Raising a lower bound with T1 and T2 operators, a few at a time: one C–C π bond and one C–C σ bond of 1,4-pentadiene with its C3–C4–C5–H12 dihedral at 30°

1,4-pentadiene (C₅H₈, SMILES C=CCC=C, with its heavy atoms numbered from the left), turned about its C4–C5 bond so that the dihedral C3–C4–C5–H12 is 30° (from 1°). Bond lengths in Å: C3–C4 1.50; C4–C5 1.32. We keep 4 electrons in 4 localized RHF/6-31G orbitals, and freeze the other 34. Filled in the mean field: 1 = σ(C3–C4), 2 = π(C4–C5). Empty: 3 = π*(C4–C5), 4 = σ*(C3–C4).

Let a_p and b_p remove an up and a down electron from orbital p, and E_pq = a_p†a_q + b_p†b_q. Then H = Σ h_pq E_pq + ½ Σ (pq|rs) (E_pq E_rs − δ_qr E_ps) is defined by these rounded integrals, with h_pq = h_qp and (pq|rs) = (qp|rs) = (rs|pq). Any others are set to zero. That can drop small repulsion integrals, apart from their mean field, which we add to h. With that and the rounding, this H is only a model of the active space. Energies are in millihartree.
h11 = −2138, h22 = −1529, h33 = −1296, h44 = −1165, h12 = 34, h13 = 12, h14 = 144, h23 = −202, h24 = −2, h34 = 30
(11|11) = 693, (11|22) = 363, (11|33) = 401, (11|44) = 637, (22|22) = 450, (22|33) = 464, (22|44) = 363, (33|33) = 504, (33|44) = 403, (44|44) = 634
(12|12) = 17, (13|13) = 22, (14|14) = 154, (23|23) = 139, (24|24) = 12, (34|34) = 21
(11|12) = −3, (11|13) = −9, (11|14) = −8, (11|23) = 111, (11|34) = 3, (22|12) = −2, (22|13) = −2, (22|14) = −74, (22|23) = −2, (22|34) = 2, (33|12) = −2, (33|13) = −3, (33|14) = −91, (33|23) = 12, (33|34) = 3, (44|12) = −2, (44|13) = −6, (44|14) = −2, (44|23) = 109, (44|34) = 2
(12|13) = 19, (12|14) = −2, (12|24) = −13, (12|34) = −17, (13|24) = −15, (13|34) = −20, (14|23) = −39, (14|24) = 2, (24|34) = 15

E₀ is the lowest energy of this finite-basis H for N↑ = 2 up and N↓ = 2 down electrons. Write u_p = a_p†a_p and d_p = b_p†b_p for the occupations. ⟨H⟩ is linear in the moments, the expectation values of normal-ordered products, which make up the reduced density matrices (RDMs). As H is real, we can take the state to be real, so that a product and its adjoint have the same moment. We also average every state over exchanging up and down, so that ⟨d1⟩ = ⟨u1⟩ and so on. Minimizing ⟨H⟩ over all values of the moments that meet a chosen set of necessary conditions is a semidefinite program, and gives a lower bound (the variational 2-RDM method, or bootstrap).

The N-representability conditions that we impose are:
- Sum rules: ⟨(N↑ − 2)X⟩ = ⟨(N↓ − 2)X⟩ = 0, where X is 1, a_p†a_q or b_p†b_q.
- The square O†O has ⟨O†O⟩ ≥ 0 for every real combination O of the operators in a chosen basis, so that their moment matrix ⟨A†B⟩ is positive semidefinite. It has a block for each way of changing N↑ and N↓, up to exchanging them: a†a (with b†b and 1), a†b, aa, ba, a†a†, a†b†, a and a†. Complete blocks give the P (pair), Q (hole pair) and G (particle–hole) conditions.

For a cubic operator O, the three-body terms cancel in the anticommutator {O†, O} = O†O + OO†, which we take as its square. So ⟨{O†, O}⟩ ≥ 0 is one more condition on the same moments (Erdahl). Cubic operators in the basis get blocks of their own, with entries ⟨{A†, B}⟩. The blocks are a†aa (with b†ba) and b†aa, which if complete give the T2 condition, and aaa and baa, which give T1. As in the T2′ condition, block a†aa can also take linear operators L′ and L″, through ⟨(O + L′)†(O + L′) + (O + L″)(O + L″)†⟩ ≥ 0.

This H is small enough to diagonalize, so we do that first. To make a trial state, we take the main kets of the exact lowest state, and optimize and round their amplitudes. This trial state, which we don't normalize, gives an upper bound. In its kets, pq creates the singlet pair a_p†b_q† + a_q†b_p†, and pp creates a_p†b_p†.
ψ = 1000|11 22⟩ − 201|11 33⟩ − 80|22 44⟩ − 19|12 34⟩ + 17|33 44⟩ − 11|22 33⟩ + 8|11 23⟩ + 8|11 34⟩ + 7|12 33⟩ + 6|14 23⟩ − 5|11 44⟩ + 3|12 44⟩ − 3|14 33⟩
Its energy is U ≈ −4816.423, and its correlation energy, counted from its first ket, is 43. The orbitals hold 1.98, 1.92, 0.08 and 0.01 electrons, each rounded separately. By the gap we mean U minus the lower bound, and by a gain or loss a rise or fall of the lower bound. We also use E₀ to judge our progress and decide when to stop.

We start with every linear and quadratic operator in the basis. The bound is then −4817.971.

At each step we look for single operators or small groups that would rule out the current minimizer, and shortlist them, mainly by cheap estimates that use ψ. We try each candidate by solving again, and keep the one that raises the bound most per operator. Those that we show or work through are picked afterwards: the winner, and a sample that favours large gains and violations. Choices are made before rounding, and ties or very near ties are broken arbitrarily. Gains, losses and computed bounds follow from the rounded gaps, so a very small gain or loss shows as zero. Moments, matrix entries, weights and other diagnostics are each rounded from unrounded values, so they can disagree in the last digits, or show as zero when small. Numbers are computed in floating point unless they are called proved. Proved bounds are rounded outwards, and the windows between them come from the printed numbers, as do percentages. By the minimizer we mean the optimal moments, taken near their analytic centre if they aren't unique.

The dual solution is a certificate: it writes ⟨H⟩ as the bound plus nonnegative terms, such as weighted squares. A term's slack is its value in ψ, so the slacks add up to the gap and show where the bound, or ψ, falls short. In a tight certificate, an operator's square can therefore have a large weight only if the operator nearly annihilates ψ. A certificate's split into squares isn't unique, so squares that we quote in different places can come from different splits. If a square averages to −v at the minimizer, forcing it up to zero should raise the bound by about kv²/2, where k is its stiffness. A new operator often gains more than that, since it allows other squares too. One extra solve gives the stiffness of every square: 1/k = gᵀ(∇²Φ)⁻¹g, where g is the gradient of that average with respect to the independent moments, and Φ = −μ Σ log det is the interior-point solver's barrier, summed over the blocks and scalar inequalities, at the central path's point with μ = gap/200.

Step 1. The gap is 1.548. We try 22 candidates, and show 8.
Slack in each block or other part of the certificate, leaving out any that rounds to zero: a†a 1.06, a†b 0.16, aa 0.02, ba 0.19, a†a† 0.02, a†b† 0.10.
Terms with most slack, taking at most one from each block: the square of a1†a2 + b1†b2 + 0.78 a3†a4 + 0.78 b3†b4 + … with weight 44 has 0.62.
(a) The minimizer has ⟨u3d3⟩ = 0.0406 (0.0390 in ψ) and ⟨a1†b3†b4a2⟩ = 0.0069 (0.0051 in ψ; coefficient −68 in ⟨H⟩, counting every term with this moment). For A = b3†a3a2 and B = b4†a3a1,
⟨{A†, A}⟩ = ⟨u3⟩ + ⟨u2u3⟩ − ⟨u2d3⟩ − ⟨u3d3⟩ = 0.0001
⟨{A†, B}⟩ = −⟨a1†b3†b4a2⟩ = −0.0069, ⟨{B†, B}⟩ = ⟨u4⟩ + ⟨u1u3⟩ − ⟨u1d4⟩ − ⟨u3d4⟩ = 0.044
So O = A + 0.2B has ⟨{O†, O}⟩ = −0.00090, against 0.00049 in ψ.
Adding b3†a3a2 and b4†a3a1 would give the enlarged matrix the lowest eigenvalue −0.00094, whose eigenvector's square has stiffness 910000, which suggests a gain of 0.40. They gain 0.336, though neither helps alone.
(b) The minimizer has ⟨a1†b3†b4a2⟩ = 0.0069 (0.0051 in ψ; coefficient −68 in ⟨H⟩) and ⟨u1u4⟩ = 0.00009 (0.00044 in ψ). For A = b1†a4a1 and B = b2†a3a1,
⟨{A†, A}⟩ = ⟨u1⟩ + ⟨u1u4⟩ − ⟨u1d1⟩ − ⟨u1d4⟩ = 0.0001
⟨{A†, B}⟩ = −⟨a1†b3†b4a2⟩ = −0.0069, ⟨{B†, B}⟩ = ⟨u2⟩ + ⟨u1u3⟩ − ⟨u1d2⟩ − ⟨u2d3⟩ = 0.044
So O = A + 0.2B has ⟨{O†, O}⟩ = −0.00090, against 0.00049 in ψ.
Adding b1†a4a1 and b2†a3a1 would give eigenvalue −0.0010 and stiffness 1000000, so we expect 0.50. They gain 0.361, though neither helps alone.
(c) The minimizer has ⟨u3⟩ = 0.0409 (0.0401 in ψ) and ⟨a1†b2†b1a2⟩ = 0.0003 (0.0010 in ψ; coefficient 34 in ⟨H⟩). For A = b1a3a2, B = b2a3a1 and C = b2a4a2,
⟨{A†, A}⟩ = 1 − ⟨u1⟩ − ⟨u2⟩ − ⟨u3⟩ + ⟨u1d2⟩ + ⟨u1d3⟩ + ⟨u2u3⟩ = 0.0001
⟨{A†, B}⟩ = ⟨a1†b2†b1a2⟩ = 0.0003, ⟨{B†, B}⟩ = 1 − ⟨u1⟩ − ⟨u2⟩ − ⟨u3⟩ + ⟨u1u3⟩ + ⟨u1d2⟩ + ⟨u2d3⟩ = 0.0006
⟨{A†, C}⟩ = ⟨a1†b3†b4a2⟩ = 0.0069, ⟨{B†, C}⟩ = ⟨a1†a3†a4a2⟩ = 0.0080, ⟨{C†, C}⟩ = 1 − 2⟨u2⟩ − ⟨u4⟩ + ⟨u2u4⟩ + ⟨u2d2⟩ + ⟨u2d4⟩ = 0.044
So O = A + 0.9B − 0.3C has ⟨{O†, O}⟩ = −0.0034, against 0.00086 in ψ.
Adding b2a3a1, b1a3a2 and b2a4a2 would give eigenvalue −0.0018 and stiffness 270000, so we expect 0.44. They gain 0.429, though none of them helps alone.
Gains from other candidates: a4†a3a1, b1†b2a1 and b4†b3a1 → 0.382; b1†a4a1, b2†a3a1 and b2†a4a2 → 0.429; b3†a4a2 and b4†a4a1 → 0.191; b3a4a1 and b4a4a2 → 0.336; b1a3a2 and b2a4a2 → 0.361.
We keep b1†a4a1 and b2†a3a1.

Step 2. The gap is 1.187. We try 23 candidates, and show 9.
(a) The minimizer has ⟨a1†b1†b2a2⟩ = 0.0046 (0.0025 in ψ; coefficient 34 in ⟨H⟩) and ⟨u4⟩ = 0.0078 (0.0075 in ψ). For A = b1a4a1, B = b2a3a1 and C = b2a4a2,
⟨{A†, A}⟩ = 1 − 2⟨u1⟩ − ⟨u4⟩ + ⟨u1u4⟩ + ⟨u1d1⟩ + ⟨u1d4⟩ = −0.0001
⟨{A†, B}⟩ = ⟨a1†b4†b3a2⟩ = 0.0005, ⟨{B†, B}⟩ = 1 − ⟨u1⟩ − ⟨u2⟩ − ⟨u3⟩ + ⟨u1u3⟩ + ⟨u1d2⟩ + ⟨u2d3⟩ = 0.0011
⟨{A†, C}⟩ = ⟨a1†b1†b2a2⟩ = 0.0046, ⟨{B†, C}⟩ = ⟨a1†a3†a4a2⟩ = 0.0079, ⟨{C†, C}⟩ = 1 − 2⟨u2⟩ − ⟨u4⟩ + ⟨u2u4⟩ + ⟨u2d2⟩ + ⟨u2d4⟩ = 0.045
So O = A + 0.6B − 0.2C has ⟨{O†, O}⟩ = −0.0010, against 0.00037 in ψ.
Adding b2a3a1, b1a4a1 and b2a4a2 would give eigenvalue −0.00077 and stiffness 540000, so we expect 0.16. They gain 0.362, and separately they gain 0.000, 0.011 and 0.000.
(b) The minimizer has ⟨a1†b1†b2a2⟩ = 0.0046 (0.0025 in ψ; coefficient 34 in ⟨H⟩). For A = b1†a3a2 and B = b2†a3a1,
⟨{A†, A}⟩ = ⟨u1⟩ − ⟨u1d2⟩ − ⟨u1d3⟩ + ⟨u2u3⟩ = −0.00010
⟨{A†, B}⟩ = −⟨a1†b1†b2a2⟩ = −0.0046, ⟨{B†, B}⟩ = ⟨u2⟩ + ⟨u1u3⟩ − ⟨u1d2⟩ − ⟨u2d3⟩ = 0.045
So O = A + 0.1B has ⟨{O†, O}⟩ = −0.00057, against 0.00015 in ψ.
Adding b1†a3a2 would give eigenvalue −0.00074 and stiffness 1300000, so we expect 0.36. It gains 0.318.
(c) The minimizer has ⟨a1†a3†a4a2⟩ = 0.0079 (0.0067 in ψ; coefficient 88 in ⟨H⟩) and ⟨a1†b2†b1a2⟩ = 0.0005 (0.0010 in ψ; coefficient 34 in ⟨H⟩). For A = b2†a4a2, B = b1†a4a1 and C = b2†a3a1,
⟨{A†, A}⟩ = ⟨u2⟩ + ⟨u2u4⟩ − ⟨u2d2⟩ − ⟨u2d4⟩ = 0.0011
⟨{A†, B}⟩ = −⟨a1†b2†b1a2⟩ = −0.00049, ⟨{B†, B}⟩ = ⟨u1⟩ + ⟨u1u4⟩ − ⟨u1d1⟩ − ⟨u1d4⟩ = 0.0007
⟨{A†, C}⟩ = ⟨a1†a3†a4a2⟩ = 0.0079, ⟨{B†, C}⟩ = −⟨a1†b3†b4a2⟩ = −0.0055, ⟨{C†, C}⟩ = ⟨u2⟩ + ⟨u1u3⟩ − ⟨u1d2⟩ − ⟨u2d3⟩ = 0.045
So O = A − 0.7B − 0.3C has ⟨{O†, O}⟩ = −0.00087, against 0.00086 in ψ.
Adding b2†a4a2 would give eigenvalue −0.00062 and stiffness 180000, so we expect 0.035. It gains 0.068.
Gains from other candidates: b1†a3a2, b2†a3a2 and b2†a4a2 → 0.509; b1†a4a2 → 0.024; b4†a4a3 → 0.007; b4a2a1 → 0.007; b1a4a1 → 0.011; b1a4a1 and b2a4a2 → 0.317.
We keep b1†a3a2, which takes two electrons from π(C4–C5) and π*(C4–C5) and puts one into σ(C3–C4). Since b1†a3a2 puts an electron into the nearly full σ(C3–C4), and its adjoint puts an electron into the nearly full π(C4–C5), both nearly annihilate ψ, and its square averages to only 0.0002 there. The new certificate has b1†a3a2 in the square of b1†a3a2 + 0.08 b2†a3a1 − 0.03 b1†a4a1, with weight 802.

Step 3. The gap is 0.869. We try 25 candidates, and show 9.
Slack by part: a†a 0.42, a†b 0.11, ba 0.06, a†b† 0.07, b†aa 0.21.
Terms with most slack: the square of b1†a4a1 + 0.58 b1†a3a2 + 0.18 b2†a3a1 with weight 587 has 0.18; the square of u3 + d3 + 0.98 u2 − 2.01 + … with weight 127 has 0.16.
(a) The minimizer has ⟨u2u4⟩ = 0.0056 (0.0067 in ψ) and ⟨a1†a3†a4a2⟩ = 0.0080 (0.0067 in ψ; coefficient 88 in ⟨H⟩). For A = b2†a4a2 and B = b2†a3a1,
⟨{A†, A}⟩ = ⟨u2⟩ + ⟨u2u4⟩ − ⟨u2d2⟩ − ⟨u2d4⟩ = 0.00080
⟨{A†, B}⟩ = ⟨a1†a3†a4a2⟩ = 0.0080, ⟨{B†, B}⟩ = ⟨u2⟩ + ⟨u1u3⟩ − ⟨u1d2⟩ − ⟨u2d3⟩ = 0.044
So O = A − 0.2B has ⟨{O†, O}⟩ = −0.00064, against 0.00041 in ψ.
Adding b2†a4a2 would give eigenvalue −0.00090 and stiffness 170000, so we expect 0.069. It gains 0.079.
(b) The minimizer has ⟨u3d3⟩ = 0.0405 (0.0390 in ψ) and ⟨u3d4⟩ = 0.0026 (0.0013 in ψ). For A = b1†a4a1, B = b3†a4a3 and C = b2†a3a1,
⟨{A†, A}⟩ = ⟨u1⟩ + ⟨u1u4⟩ − ⟨u1d1⟩ − ⟨u1d4⟩ = 0.00082
⟨{A†, B}⟩ = −⟨a1†b3†b1a3⟩ = 0.00054, ⟨{B†, B}⟩ = ⟨u3⟩ + ⟨u3u4⟩ − ⟨u3d3⟩ − ⟨u3d4⟩ = 0.00012
⟨{A†, C}⟩ = −⟨a1†b3†b4a2⟩ = −0.0060, ⟨{B†, C}⟩ = ⟨a1†b3†b2a4⟩ = −0.0012, ⟨{C†, C}⟩ = ⟨u2⟩ + ⟨u1u3⟩ − ⟨u1d2⟩ − ⟨u2d3⟩ = 0.044
So O = A − 0.9B + 0.1C has ⟨{O†, O}⟩ = −0.00060, against 0.00017 in ψ.
Adding b3†a4a3 would give eigenvalue −0.00036 and stiffness 310000, so we expect 0.020. It gains 0.027.
(c) The minimizer has ⟨u1d3⟩ = 0.03932 (0.03904 in ψ) and ⟨a1†b1†b2a2⟩ = 0.0036 (0.0025 in ψ; coefficient 34 in ⟨H⟩). For A = b1†a3a2, B = b2†a3a1 and C = b1†a4a2,
⟨{A†, A}⟩ = ⟨u1⟩ − ⟨u1d2⟩ − ⟨u1d3⟩ + ⟨u2u3⟩ = 0.00029
⟨{A†, B}⟩ = −⟨a1†b1†b2a2⟩ = −0.0036, ⟨{B†, B}⟩ = ⟨u2⟩ + ⟨u1u3⟩ − ⟨u1d2⟩ − ⟨u2d3⟩ = 0.044
⟨{A†, C}⟩ = −⟨d1a3†a4⟩ + ⟨u2a3†a4⟩ = 0.0028, ⟨{B†, C}⟩ = 0, ⟨{C†, C}⟩ = ⟨u1⟩ − ⟨u1d2⟩ − ⟨u1d4⟩ + ⟨u2u4⟩ = 0.044
So O = A + 0.1B − 0.06C has ⟨{O†, O}⟩ = −0.00017, against 0.00012 in ψ.
Adding b1†a4a2 would give eigenvalue −0.00032 and stiffness 1700000, so we expect 0.087. It gains 0.135.
Gains from other candidates: b2†a2a1 → 0.007; b2†a3a2 → 0.069; b2†a3a2 and b2†a4a2 → 0.191; b3†a2a1 → 0.094; b1a3a1 and b1a4a2 → 0.051; b2a3a1, b2a4a1 and b2a4a2 → 0.098.
We keep b1†a4a2, which takes two electrons from π(C4–C5) and σ*(C3–C4) and puts one into σ(C3–C4). The new certificate has b1†a4a2 in the square of b1†a3a2 + 0.89 b1†a4a1 + 0.2 b2†a3a1 − 0.06 b1†a4a2, with weight 450.

Step 4. The gap is 0.734. We try 27 candidates, and show 10.
(a) The minimizer has ⟨u2u4⟩ = 0.0056 (0.0067 in ψ) and ⟨u4⟩ = 0.0079 (0.0075 in ψ). For A = b1a4a2 and B = b1a3a1,
⟨{A†, A}⟩ = 1 − ⟨u1⟩ − ⟨u2⟩ − ⟨u4⟩ + ⟨u1d2⟩ + ⟨u1d4⟩ + ⟨u2u4⟩ = 0.0005
⟨{A†, B}⟩ = ⟨a1†a3†a4a2⟩ = 0.0079, ⟨{B†, B}⟩ = 1 − 2⟨u1⟩ − ⟨u3⟩ + ⟨u1u3⟩ + ⟨u1d1⟩ + ⟨u1d3⟩ = 0.044
So O = A − 0.2B has ⟨{O†, O}⟩ = −0.00090, against 0.00036 in ψ.
Adding b1a3a1 and b1a4a2 would give eigenvalue −0.00092 and stiffness 200000, so we expect 0.085. They gain 0.096, though neither helps alone.
(b) The minimizer has ⟨u1u3⟩ = 0.0385 (0.0393 in ψ) and ⟨a1†a3†a4a2⟩ = 0.0079 (0.0067 in ψ; coefficient 88 in ⟨H⟩). For A = b1†a3a1 and B = b1†a4a2,
⟨{A†, A}⟩ = ⟨u1⟩ + ⟨u1u3⟩ − ⟨u1d1⟩ − ⟨u1d3⟩ = 0.0005
⟨{A†, B}⟩ = ⟨a1†a3†a4a2⟩ = 0.0079, ⟨{B†, B}⟩ = ⟨u1⟩ − ⟨u1d2⟩ − ⟨u1d4⟩ + ⟨u2u4⟩ = 0.044
So O = A − 0.2B has ⟨{O†, O}⟩ = −0.00090, against 0.00036 in ψ.
Adding b1†a3a1 would give eigenvalue −0.0010 and stiffness 190000, so we expect 0.10. It gains 0.121.
(c) The minimizer has ⟨u2u4⟩ = 0.0056 (0.0067 in ψ) and ⟨a1†a3†a4a2⟩ = 0.0079 (0.0067 in ψ; coefficient 88 in ⟨H⟩). For A = b2†a4a2 and B = b2†a3a1,
⟨{A†, A}⟩ = ⟨u2⟩ + ⟨u2u4⟩ − ⟨u2d2⟩ − ⟨u2d4⟩ = 0.0005
⟨{A†, B}⟩ = ⟨a1†a3†a4a2⟩ = 0.0079, ⟨{B†, B}⟩ = ⟨u2⟩ + ⟨u1u3⟩ − ⟨u1d2⟩ − ⟨u2d3⟩ = 0.044
So O = A − 0.2B has ⟨{O†, O}⟩ = −0.00090, against 0.00041 in ψ.
Adding b2†a4a2 would give eigenvalue −0.0012 and stiffness 180000, so we expect 0.13. It gains 0.130.
Gains from other candidates: b3†b1a4 → 0.000; b1†a3a1, b2†a3a2 and b4†a2a1 → 0.267; b3†a2a1 → 0.082; b3†a4a1 → 0.003; b3†a4a3 → 0.027; b4†a2a1 → 0.038; b4a4a1 → 0.003.
We keep b2†a4a2, which takes two electrons from π(C4–C5) and σ*(C3–C4) and puts one into π(C4–C5). The new certificate has b2†a4a2 in the square of b2†a4a2 − 0.93 b1†a4a1 − 0.3 b2†a3a1 + 0.05 b1†a4a2 + …, with weight 125.

Step 5. The gap is 0.604. We try 27 candidates, and show 9.
Slack by part: a†a 0.25, a†b 0.08, ba 0.03, a†b† 0.03, b†aa 0.21.
Terms with most slack: the square of b1†a4a1 − 0.32 b2†a4a2 + 0.28 b1†a3a2 + 0.21 b2†a3a1 + … with weight 591 has 0.19; the square of u2 + d2 + u3 − 2.01 + … with weight 142 has 0.13; the square of a1†b1 − 0.63 a2†b3 + 0.62 a2†b2 − 0.26 a3†b3 + … with weight 94 has 0.043.
(a) The minimizer has ⟨u3a1†a2⟩ = −0.0022 (−0.0016 in ψ; coefficient −8 in ⟨H⟩) and ⟨a1†a3†a4a2⟩ = 0.0076 (0.0067 in ψ; coefficient 88 in ⟨H⟩). For A = b1†a3a1, B = b1†a3a2 and C = b1†a4a2,
⟨{A†, A}⟩ = ⟨u1⟩ + ⟨u1u3⟩ − ⟨u1d1⟩ − ⟨u1d3⟩ = 0.00127
⟨{A†, B}⟩ = −⟨d1a1†a2⟩ + ⟨u3a1†a2⟩ = −0.00021, ⟨{B†, B}⟩ = ⟨u1⟩ − ⟨u1d2⟩ − ⟨u1d3⟩ + ⟨u2u3⟩ = 0.0003
⟨{A†, C}⟩ = ⟨a1†a3†a4a2⟩ = 0.0076, ⟨{B†, C}⟩ = −⟨d1a3†a4⟩ + ⟨u2a3†a4⟩ = 0.0015, ⟨{C†, C}⟩ = ⟨u1⟩ − ⟨u1d2⟩ − ⟨u1d4⟩ + ⟨u2u4⟩ = 0.044
So O = A + 0.7B − 0.2C has ⟨{O†, O}⟩ = −0.00058, against 0.00020 in ψ.
Adding b1†a3a1 would give eigenvalue −0.00045 and stiffness 300000, so we expect 0.030. It gains 0.031.
(b) The minimizer has ⟨u3⟩ = 0.0410 (0.0401 in ψ) and ⟨u4⟩ = 0.00776 (0.00746 in ψ). For A = b1a4a3 and B = b4a3a1,
⟨{A†, A}⟩ = 1 − ⟨u1⟩ − ⟨u3⟩ − ⟨u4⟩ + ⟨u1d3⟩ + ⟨u1d4⟩ + ⟨u3u4⟩ = −0.00008
⟨{A†, B}⟩ = −⟨a1†b4†b1a4⟩ = −0.00043, ⟨{B†, B}⟩ = 1 − ⟨u1⟩ − ⟨u3⟩ − ⟨u4⟩ + ⟨u1u3⟩ + ⟨u1d4⟩ + ⟨u3d4⟩ = 0.0013
So O = A + 0.3B has ⟨{O†, O}⟩ = −0.00022, against 0.000014 in ψ.
Adding b4a3a1 and b1a4a3 would give eigenvalue −0.00020 and stiffness 1400000, so we expect 0.028. They gain 0.025, and separately they gain 0.000 and 0.006.
(c) The minimizer has ⟨a1†a3†a4a2⟩ = 0.0076 (0.0067 in ψ; coefficient 88 in ⟨H⟩) and ⟨u2u4⟩ = 0.0059 (0.0067 in ψ). For A = b2†a4a2, B = b2†a3a1 and C = b3†a2a1,
⟨{A†, A}⟩ = ⟨u2⟩ + ⟨u2u4⟩ − ⟨u2d2⟩ − ⟨u2d4⟩ = 0.00137
⟨{A†, B}⟩ = ⟨a1†a3†a4a2⟩ = 0.00763, ⟨{B†, B}⟩ = ⟨u2⟩ + ⟨u1u3⟩ − ⟨u1d2⟩ − ⟨u2d3⟩ = 0.0435
⟨{A†, C}⟩ = ⟨a1†b2†b3a4⟩ = 0.0272, ⟨{B†, C}⟩ = −⟨a2†b2†b3a3⟩ = 0.1941, ⟨{C†, C}⟩ = ⟨u3⟩ + ⟨u1u2⟩ − ⟨u1d3⟩ − ⟨u2d3⟩ = 0.95
So O = A − 0.5B + 0.07C has ⟨{O†, O}⟩ = −0.00051, against 0.00032 in ψ.
Adding b3†a2a1 would give eigenvalue −0.00058 and stiffness 640000, so we expect 0.11. It gains 0.186.
Gains from other candidates: b2†a4a1 → 0.031; b2†a3a2 → 0.021; b2†a4a3 → 0.011; b3†a3a1 → 0.025; b3†a3a1 and b3†a4a2 → 0.037; b3†a3a2 → 0.005.
We keep b3†a2a1, which takes two electrons from σ(C3–C4) and π(C4–C5) and puts one into π*(C4–C5). To see why b2†a3a1 and b3†a2a1 go together, note that b2†a3a1|11 33⟩ = −b3†a2a1|11 22⟩. These kets have amplitudes −201 and 1000 in ψ, so they cancel in b2†a3a1 − 0.2 b3†a2a1. Its square averages to 0.0057 in ψ, against 0.045 for b2†a3a1 alone. The new certificate has b3†a2a1 in the square of b1†a4a1 − 0.49 b2†a4a2 + 0.4 b2†a3a1 − 0.05 b3†a2a1 + …, with weight 458.

Step 6. The gap is 0.418. We try 26 candidates, and show 8.
(a) The minimizer has ⟨u3a1†a2⟩ = −0.0020 (−0.0016 in ψ; coefficient −8 in ⟨H⟩) and ⟨a1†a3†a4a2⟩ = 0.0072 (0.0067 in ψ; coefficient 88 in ⟨H⟩). For A = b1†a3a1, B = b1†a3a2 and C = b1†a4a2,
⟨{A†, A}⟩ = ⟨u1⟩ + ⟨u1u3⟩ − ⟨u1d1⟩ − ⟨u1d3⟩ = 0.00121
⟨{A†, B}⟩ = −⟨d1a1†a2⟩ + ⟨u3a1†a2⟩ = −0.00015, ⟨{B†, B}⟩ = ⟨u1⟩ − ⟨u1d2⟩ − ⟨u1d3⟩ + ⟨u2u3⟩ = 0.00034
⟨{A†, C}⟩ = ⟨a1†a3†a4a2⟩ = 0.0072, ⟨{B†, C}⟩ = −⟨d1a3†a4⟩ + ⟨u2a3†a4⟩ = 0.0015, ⟨{C†, C}⟩ = ⟨u1⟩ − ⟨u1d2⟩ − ⟨u1d4⟩ + ⟨u2u4⟩ = 0.045
So O = A + 0.7B − 0.2C has ⟨{O†, O}⟩ = −0.00033, against 0.00020 in ψ.
Adding b1†a3a1 would give eigenvalue −0.00037 and stiffness 480000, so we expect 0.033. It gains 0.042.
(b) The minimizer has ⟨a1†b1†b2a2⟩ = 0.0036 (0.0025 in ψ; coefficient 34 in ⟨H⟩). For A = b2†a4a1 and B = b1†a4a2,
⟨{A†, A}⟩ = ⟨u2⟩ + ⟨u1u4⟩ − ⟨u1d2⟩ − ⟨u2d4⟩ = 0.00012
⟨{A†, B}⟩ = −⟨a1†b1†b2a2⟩ = −0.0036, ⟨{B†, B}⟩ = ⟨u1⟩ − ⟨u1d2⟩ − ⟨u1d4⟩ + ⟨u2u4⟩ = 0.045
So O = A + 0.1B has ⟨{O†, O}⟩ = −0.00015, against 0.00015 in ψ.
Adding b2†a4a1 would give eigenvalue −0.00027 and stiffness 420000, so we expect 0.015. It gains 0.022.
(c) The minimizer has ⟨u3⟩ = 0.0405 (0.0401 in ψ) and ⟨u4⟩ = 0.00779 (0.00746 in ψ). For A = b1a4a3 and B = b4a3a1,
⟨{A†, A}⟩ = 1 − ⟨u1⟩ − ⟨u3⟩ − ⟨u4⟩ + ⟨u1d3⟩ + ⟨u1d4⟩ + ⟨u3u4⟩ = −0.00014
⟨{A†, B}⟩ = −⟨a1†b4†b1a4⟩ = −0.00045, ⟨{B†, B}⟩ = 1 − ⟨u1⟩ − ⟨u3⟩ − ⟨u4⟩ + ⟨u1u3⟩ + ⟨u1d4⟩ + ⟨u3d4⟩ = 0.0013
So O = A + 0.3B has ⟨{O†, O}⟩ = −0.00029, against 0.000014 in ψ.
Adding b4a3a1 and b1a4a3 would give eigenvalue −0.00027 and stiffness 1500000, so we expect 0.055. They gain 0.045, and separately they gain 0.000 and 0.015.
Gains from other candidates: b1†a2a1 and b3†a3a2 → 0.059; b3†a4a2 → 0.018; b4†a2a1 → 0.040; b4†a3a2 → 0.013; b3a3a2 and b1a4a3 → 0.036.
We keep b1†a3a1, which takes two electrons from σ(C3–C4) and π*(C4–C5) and puts one into σ(C3–C4).

Step 7. The gap is 0.376. We try 25 candidates, and show 9.
Slack by part: a†a 0.238, a†b 0.033, ba 0.030, a†b† 0.026, b†aa 0.049.
Terms with most slack: the square of u2 + d2 + 0.99 u3 − 2.01 + … with weight 135 has 0.11; the square of b1†a3a2 + 0.34 b1†a4a1 + 0.18 b2†a3a1 + 0.09 b1†a3a1 + … with weight 772 has 0.027; the square of a1†b4 − 0.95 a2†b3 + 0.78 a1†b1 + 0.57 a2†b2 + … with weight 97 has 0.026.
(a) The minimizer has ⟨a1†a3†a4a2⟩ = 0.0071 (0.0067 in ψ; coefficient 88 in ⟨H⟩). For A = b1†a3a1, B = b1†a4a2 and C = b4†a2a1,
⟨{A†, A}⟩ = ⟨u1⟩ + ⟨u1u3⟩ − ⟨u1d1⟩ − ⟨u1d3⟩ = 0.00122
⟨{A†, B}⟩ = ⟨a1†a3†a4a2⟩ = 0.00712, ⟨{B†, B}⟩ = ⟨u1⟩ − ⟨u1d2⟩ − ⟨u1d4⟩ + ⟨u2u4⟩ = 0.0449
⟨{A†, C}⟩ = −⟨a1†b2†b3a4⟩ = −0.0255, ⟨{B†, C}⟩ = ⟨a1†b1†b4a4⟩ = −0.080, ⟨{C†, C}⟩ = ⟨u4⟩ + ⟨u1u2⟩ − ⟨u1d4⟩ − ⟨u2d4⟩ = 0.95
So O = A − 0.13B + 0.02C has ⟨{O†, O}⟩ = −0.00010, against 0.000091 in ψ.
Adding b4†a2a1 would give eigenvalue −0.00023 and stiffness 1900000, so we expect 0.050. It gains 0.047.
(b) The minimizer has ⟨u3⟩ = 0.0405 (0.0401 in ψ) and ⟨u4⟩ = 0.00777 (0.00746 in ψ). For A = b1a4a3 and B = b1a2a1,
⟨{A†, A}⟩ = 1 − ⟨u1⟩ − ⟨u3⟩ − ⟨u4⟩ + ⟨u1d3⟩ + ⟨u1d4⟩ + ⟨u3u4⟩ = −0.00012
⟨{A†, B}⟩ = ⟨a1†a2†a4a3⟩ = −0.008, ⟨{B†, B}⟩ = 1 − 2⟨u1⟩ − ⟨u2⟩ + ⟨u1u2⟩ + ⟨u1d1⟩ + ⟨u1d2⟩ = 0.95
So O = A + 0.01B has ⟨{O†, O}⟩ = −0.00019, against 0.000057 in ψ.
Adding b1a2a1 and b1a4a3 would give eigenvalue −0.00019 and stiffness 1600000, so we expect 0.029. They gain 0.021, and separately they gain 0.000 and 0.009.
Gains from other candidates: b2†a4a1 → 0.012; b2†a4a3 → 0.016; b3†a3a1 → 0.017; b3†a4a2 → 0.017; b4†a4a2 → 0.003; b4†a4a3 → 0.016; b4a3a1 and b1a4a3 → 0.033.
We keep b4†a2a1, which takes two electrons from σ(C3–C4) and π(C4–C5) and puts one into σ*(C3–C4). Note that b1†a3a1|12 34⟩ = b4†a2a1|11 22⟩ and b1†a3a1|14 23⟩ = −b4†a2a1|11 22⟩. In ψ, |12 34⟩, |14 23⟩ and |11 22⟩ have amplitudes −19, 6 and 1000, so they cancel in b1†a3a1 + 0.025 b4†a2a1. Its square averages to 0.00064 in ψ, against 0.0013 for b1†a3a1 alone. The new certificate has b4†a2a1 in the square of b1†a3a2 − 0.52 b1†a3a1 + 0.52 b1†a4a1 + 0.19 b2†a4a2 − 0.015 b4†a2a1 + …, with weight 311, and its cross terms with b4†a2a1 supply 3.1 of the coefficient 8 of ⟨a1†b2†b4a4⟩ in ⟨H⟩.

Step 8. The gap is 0.329. We try 23 candidates, and show 9.
(a) The minimizer has ⟨u3⟩ = 0.04041 (0.04009 in ψ) and ⟨u4⟩ = 0.00778 (0.00746 in ψ). For A = b1a4a3 and B = b4a3a1,
⟨{A†, A}⟩ = 1 − ⟨u1⟩ − ⟨u3⟩ − ⟨u4⟩ + ⟨u1d3⟩ + ⟨u1d4⟩ + ⟨u3u4⟩ = −0.00006
⟨{A†, B}⟩ = −⟨a1†b4†b1a4⟩ = −0.00046, ⟨{B†, B}⟩ = 1 − ⟨u1⟩ − ⟨u3⟩ − ⟨u4⟩ + ⟨u1u3⟩ + ⟨u1d4⟩ + ⟨u3d4⟩ = 0.0013
So O = A + 0.3B has ⟨{O†, O}⟩ = −0.00022, against 0.000014 in ψ.
Adding b4a3a1 and b1a4a3 would give eigenvalue −0.00019 and stiffness 1500000, so we expect 0.027. They gain 0.024, and separately they gain 0.000 and 0.003.
(b) The minimizer has ⟨u3d3⟩ = 0.0394 (0.0390 in ψ) and ⟨u3d4⟩ = 0.00163 (0.00128 in ψ). For A = b3†a4a3 and B = b1†a4a1,
⟨{A†, A}⟩ = ⟨u3⟩ + ⟨u3u4⟩ − ⟨u3d3⟩ − ⟨u3d4⟩ = −0.00004
⟨{A†, B}⟩ = −⟨a1†b3†b1a3⟩ = 0.00054, ⟨{B†, B}⟩ = ⟨u1⟩ + ⟨u1u4⟩ − ⟨u1d1⟩ − ⟨u1d4⟩ = 0.0008
So O = A − 0.5B has ⟨{O†, O}⟩ = −0.00038, against 0.00010 in ψ.
Adding b3†a4a3 would give eigenvalue −0.00034 and stiffness 530000, so we expect 0.031. It gains 0.044.
Gains from other candidates: b1†a2a1 → 0.016; b2†a2a1 → 0.012; b3†a3a2 → 0.015; b3†a4a2 → 0.013; b3a2a1 and b1a3a2 → 0.026; b2a4a1, b3a4a1 and b1a4a3 → 0.034; b1a4a3 → 0.003.
We keep b3†a4a3, which takes two electrons from π*(C4–C5) and σ*(C3–C4) and puts one into π*(C4–C5).

Step 9. The gap is 0.285. We try 23 candidates, and show 9.
add | lowest eigenvector of the enlarged matrix | eigenvalue −v | eigenvector's square in ψ | k | kv²/2 | gain
b2†a2a1 | 0.7 b2†a2a1 + 0.4 b1†a3a2 − 0.4 b1†a3a1 − 0.3 b2†a4a2 + … | −0.00030 | 0.000045 | 340000 | 0.015 | 0.021
b2†a4a1 | 0.7 b2†a4a1 − 0.4 b1†a4a1 − 0.4 b3†a4a3 − 0.2 b2†a3a1 + … | −0.000066 | 0.000038 | 410000 | 0.001 | 0.002
b3†a3a1 | 0.7 b3†a4a3 − 0.4 b2†a4a2 + 0.4 b1†a3a2 − 0.3 b3†a3a1 + … | −0.00013 | 0.000067 | 2000000 | 0.017 | 0.023
b3†a4a1 | 0.6 b3†a4a1 − 0.5 b3†a4a3 + 0.4 b1†a4a1 + 0.4 b1†a3a1 + … | −0.00028 | 0.000073 | 220000 | 0.009 | 0.014
b3†a3a2 | 0.8 b1†a3a1 − 0.4 b3†a3a2 + 0.3 b1†a3a2 − 0.2 b2†a4a2 + … | −0.00018 | 0.000065 | 590000 | 0.010 | 0.015
b4†a3a1 | 0.9 b1†a3a1 − 0.3 b1†a3a2 + 0.1 b3†a4a3 + 0.03 b4†a3a1 + … | −0.000028 | 0.000010 | 21000000 | 0.008 | 0.009
b4†a4a1 | 0.8 b3†a4a3 + 0.4 b4†a4a1 − 0.3 b1†a4a1 − 0.3 b1†a3a1 + … | −0.00015 | 0.000053 | 940000 | 0.011 | 0.024
b4†a3a2 | 0.6 b4†a3a2 + 0.5 b3†a4a3 − 0.4 b2†a4a2 + 0.4 b1†a3a2 + … | −0.00017 | 0.000081 | 520000 | 0.008 | 0.023
b4a2a1, b2a4a1, b3a3a2 | 0.9 b4a2a1 + 0.4 b2a4a1 + 0.3 b3a3a2 | −0.00031 | 0.000057 | 410000 | 0.020 | 0.016
We keep b4†a4a1, which takes two electrons from σ(C3–C4) and σ*(C3–C4) and puts one into σ*(C3–C4). The new certificate has b4†a4a1 in the square of b1†a4a1 − 0.53 b3†a4a3 + 0.23 b2†a3a1 − 0.18 b4†a4a1 + …, with weight 417, and its cross terms with b4†a4a1 supply all of the coefficient −80 of ⟨a1†b3†b4a3⟩ in ⟨H⟩.

In tables, O combines the new operators, and perhaps some already in the basis, so that its square has a negative average at the minimizer.

Steps 10 to 15, showing only what we keep:
step | gap | add | O | ⟨{O†, O}⟩ | in ψ | gain
10 | 0.261 | b3†a4a2 | b3†a4a3 − 0.6 b2†a4a2 − 0.5 b4†a4a1 + 0.28 b2†a3a1 − 0.13 b3†a4a2 − 0.03 b3†a2a1 | −0.00023 | 0.000073 | 0.030
11 | 0.231 | b2†a4a3 | b3†a4a3 + 0.6 b4†a4a1 − 0.3 b1†a4a1 + 0.17 b3†a4a2 − 0.03 b2†a4a3 | −0.000077 | 0.000028 | 0.024
12 | 0.207 | b2†a2a1 | b2†a2a1 + 0.7 b1†a3a2 − 0.3 b4†a4a1 + 0.1 b2†a3a1 | −0.00021 | 0.000074 | 0.024
13 | 0.183 | b4†a3a1 | (no short one found with round coefficients and a sizeable violation) | – | – | 0.019
14 | 0.164 | b1†a2a1 | b1†a2a1 − 0.2 b1†a3a1 − 0.04 b4†a3a1 | −0.00015 | 0.000036 | 0.021
15 | 0.143 | b2†a3a2, b3†a3a2 | b2†a3a2 + 0.9 b3†a3a2 + 0.8 b1†a3a1 + 0.1 b4†a3a1 | −0.00027 | 0.00013 | 0.043

With 17 operators added, the bound is −4816.523 and the gap is 0.100. We stop here, because little is left to gain in this way.

To judge what completing one block would gain, we can add up kv²/2 over the negative eigenvectors that it would have at the last minimizer:
block | lowest eigenvalue | Σ kv²/2 | gain
a†aa | −0.00040 | 0.13 | 0.068
b†aa | −0.00019 | 0.030 | 0.030
aaa | 0 | 0 | 0.000
baa | −0.00019 | 0.030 | 0.030
Completing every cubic block would leave a gap of 0.032.

To see which of the first 14 choices still matter, we take each out of the final basis in turn:
operators | gain when added | loss if removed now
b1†a4a1, b2†a3a1 | 0.361 | 0.105
b1†a3a2 | 0.318 | 0.190
b1†a4a2 | 0.135 | 0.066
b2†a4a2 | 0.130 | 0.033
b3†a2a1 | 0.186 | 0.022
b1†a3a1 | 0.042 | 0.054
b4†a2a1 | 0.047 | 0.075
b3†a4a3 | 0.044 | 0.042
b4†a4a1 | 0.024 | 0.028
b3†a4a2 | 0.030 | 0.020
b2†a4a3 | 0.024 | 0.028
b2†a2a1 | 0.024 | 0.006
b4†a3a1 | 0.019 | 0.043
b1†a2a1 | 0.021 | 0.035

A cheaper search takes the candidate with the highest score per operator at each step, without trying the others. Let −v be the lowest eigenvalue that the candidate's block would have at the minimizer, and s the average in ψ of that eigenvector's square. From the same start, each score picks up to 13 operators, and stops sooner if it finds no candidate that fits. These are its picks, and the gap after each:
By the violation v: b1†a4a1, b2†a3a1 and b2†a4a2 → 1.119; b1†a3a2 → 0.790; b2†a3a2 → 0.678; b2†a4a1 → 0.562; b3†a2a1 → 0.412; b4†a4a3 → 0.382; b3†a4a3 → 0.358; b3†a4a1 → 0.332; b4†a2a1 → 0.230; b2†a2a1 → 0.211; b4†a3a2 → 0.199.
By the relative violation v/(v + s): b1†a2a1 and b3†a4a1 → 1.520; b1†a4a3 → 1.390; b3†a3a2 → 1.175; b4†a3a1 → 0.741; b4†a4a2 → 0.620; b3†a4a3 → 0.606; b1†a3a2 → 0.568; b2†a4a3 → 0.312; b4†a4a3 → 0.276; b2†a4a1 → 0.231; b1†a4a2 → 0.206; b2†a3a2 → 0.179.
By their product v²/(v + s): b1†a4a1, b2†a3a1, b2†a4a2 and b3†a2a1 → 0.883; b1†a3a2 → 0.577; b2†a3a2 → 0.502; b2†a4a1 → 0.412; b4†a4a3 → 0.382; b3†a4a3 → 0.358; b3†a4a1 → 0.332; b4†a2a1 → 0.230; b2†a2a1 → 0.211; b2†a4a3 → 0.159.
By the estimate kv²/2, capped at gap × v/(v + s): b1†a4a1 and b2†a3a1 → 1.187; b1†a3a2 → 0.869; b1†a4a2 → 0.734; b2†a4a2 → 0.604; b3†a2a1 → 0.418; b1†a3a1 → 0.376; b4†a2a1 → 0.329; b3†a4a3 → 0.285; b3†a3a1 → 0.262; b1†a2a1 and b2†a3a2 → 0.238; b4†a4a2 → 0.198.
The search above left 0.183 after 13 operators.

The sum-of-squares certificate for the conditions that we chose, rounded to rational numbers and verified in exact arithmetic, proves E₀ ≥ −4816.524. These are some of its main squares:
weight | operator | slack
435 | a2†b2† + 0.2 a3†b3† + … | 0.007
221 | b1†b4 + 0.69 a1†a4 − 0.37 b2†b3 − 0.34 a2†a3 + … | 0.021
940 | b1†a3a1 + 0.15 b2†a4a2 − 0.12 b1†a4a2 + 0.06 b3†a3a2 + … | 0.002
508 | b3†a4a3 + 0.26 b1†a2a1 − 0.21 b2†a4a2 + 0.16 b2†a2a1 + … | 0.001
412 | b2†a3a2 + 0.42 b3†a3a2 + 0.14 b1†a4a1 + 0.09 b1†a4a2 + … | 0.008
212 | b1†a4a1 − 0.8 b4†a4a1 − 0.19 b3†a4a2 + 0.18 b2†a4a2 + … | 0.001
Since b1†b4 takes an electron from the nearly empty σ*(C3–C4), it nearly annihilates ψ, and its square averages to only 0.0070 there.

With the trial state, we have proved −4816.524 ≤ E₀ ≤ −4816.423, a window of 0.101, or 0.23% of ψ's correlation energy. Our earlier diagonalization gave E₀ ≈ −4816.454, so the lower bound is off by 0.070 and the upper by 0.031.